Sharing out the kinetic energy in H₇⁶⁺ as a centred octahedron

Nucleus 1 (charge 1) is at the origin; nuclei 2–7 (charge 1) are 2 from the origin along ±x, ±y and ±z. They are held fixed. An electron in ℝ³, at distances r₁, …, r₇ from them, has H = −½Δ − 1/r₁ − … − 1/r₇ in atomic units. How well do fragments of fewer than 7 nuclei bound its ground energy E from below?

Bounds are rounded outwards (lower ones down, upper ones up). Gaps, and the percentages of them closed, come from the printed bounds.

The point group Oh makes the sites within {2–7} equivalent. The distances are
site | to 1 | to 2 | to 3 | to 4 | to 5 | to 6 | to 7
1 | 0 | 2 | 2 | 2 | 2 | 2 | 2
2 | 2 | 0 | 2.83 | 2.83 | 2.83 | 2.83 | 4

If H is an average of Hamiltonians with charges on fewer sites, E is at least the average of their ground energies, since H's ground state is a trial state for each of these fragments. If each fragment's weight is shared among its images under Oh, it's enough to match the total charges 1 on {1} and 6 on {2–7}. Single atoms do best with charge 7 each and the weights 1/7 and 6/7, which gives E ≥ −24.5. For more sites, a search with linear programs picks weights, and charges in steps of 0.5. Pairs are certified in spheroidal coordinates, larger fragments by Birman–Schwinger.

With nearest-neighbour pairs:
−½Δ − 1/r₁ − 6/r₂ (sites 2 apart) ≥ −18.51, weight 1
Its images average to H, so E ≥ −18.51.

With all pairs:
−½Δ − 3.5/r₁ − 3.5/r₂ (sites 2 apart) ≥ −7.95, weight 2/7
−½Δ − 3.5/r₂ − 3.5/r₇ (sites 4 apart) ≥ −7.01, weight 5/7
The charges add up: (2/7)(3.5) = 1 on {1}; (2/7)(3.5) + (5/7)(7) = 6 on {2–7}. So E ≥ −(2/7)(7.95) − (5/7)(7.01) ≥ −7.28.

With triples:
−½Δ − 2.5/r₁ − 2.5/r₂ − 2.5/r₇ (sites 2, 2, 4 apart) ≥ −5.68, weight 2/5
−½Δ − 2/r₂ − 2/r₃ − 2/r₆ (sites 2.83, 2.83, 4 apart) ≥ −3.47, weight 1/3
−½Δ − 2.5/r₂ − 2.5/r₃ − 2.5/r₆ ≥ −4.94, weight 4/15
The charges add up: (2/5)(2.5) = 1 on {1}; (2/5)(5) + (1/3)(6) + (4/15)(7.5) = 6 on {2–7}. So E ≥ −(2/5)(5.68) − (1/3)(3.47) − (4/15)(4.94) ≥ −4.75.

With quadruples:
−½Δ − 1.5/r₁ − 2/r₂ − 2/r₃ − 2/r₆ (sites 2, 2, 2, 2.83, 2.83, 4 apart) ≥ −4.43, weight 2/3
−½Δ − 1.5/r₂ − 1.5/r₃ − 1.5/r₆ − 1.5/r₇ (sites 2.83, 2.83, 4, 4, 2.83, 2.83 apart) ≥ −2.79, weight 1/3
The charges add up: (2/3)(1.5) = 1 on {1}; (2/3)(6) + (1/3)(6) = 6 on {2–7}. So E ≥ −(2/3)(4.43) − (1/3)(2.79) ≥ −3.89.

All 7 nuclei together, with 20 Sturmian shells each, give −3.4518 ≤ E ≤ −3.4505 in 0.9 s. Gaps are measured from −3.4505.
fragments | site sets tried | lower | gap/(−E) | previous gap closed | added time
atoms | 2 | −24.5 | 610% | – | –
nearest-neighbour pairs | 1 | −18.51 | 436% | 28% | 0.2 s
all pairs | 3 | −7.28 | 111% | 75% | 90 ms
triples | 4 | −4.75 | 38% | 66% | 7.2 s
quadruples | 4 | −3.89 | 13% | 66% | 7.7 s

By weight, the chosen pairs are 3.43 apart, against 2.76 over all 21 pairs. Searching again without one pair and its equivalents takes −7.28 to −8.76 for {1,2} and −7.55 for {2,7}. The pair bound lets each fragment choose its own state, with these uncertified moments:
state | ⟨−½Δ⟩ | ⟨1/r⟩ at 1 | ⟨1/r⟩ at 2–7
{1,2}, charges 3.5, 3.5 | 5.82 | 1.97 | 1.97
{2,7}, charges 3.5, 3.5 | 6.12 | – | 1.87
all 7 | 0.71 | 1.15 | 0.502
On average they pay 6.03 of kinetic energy for 13.3 of attraction, where the real state pays 0.71 for 4.2.

The nuclei repel by at least 7.992, so the −7.28 from all pairs, unlike the atoms' bound, puts this geometry above −0.5, the energy of hydrogen and 6 distant bare nuclei.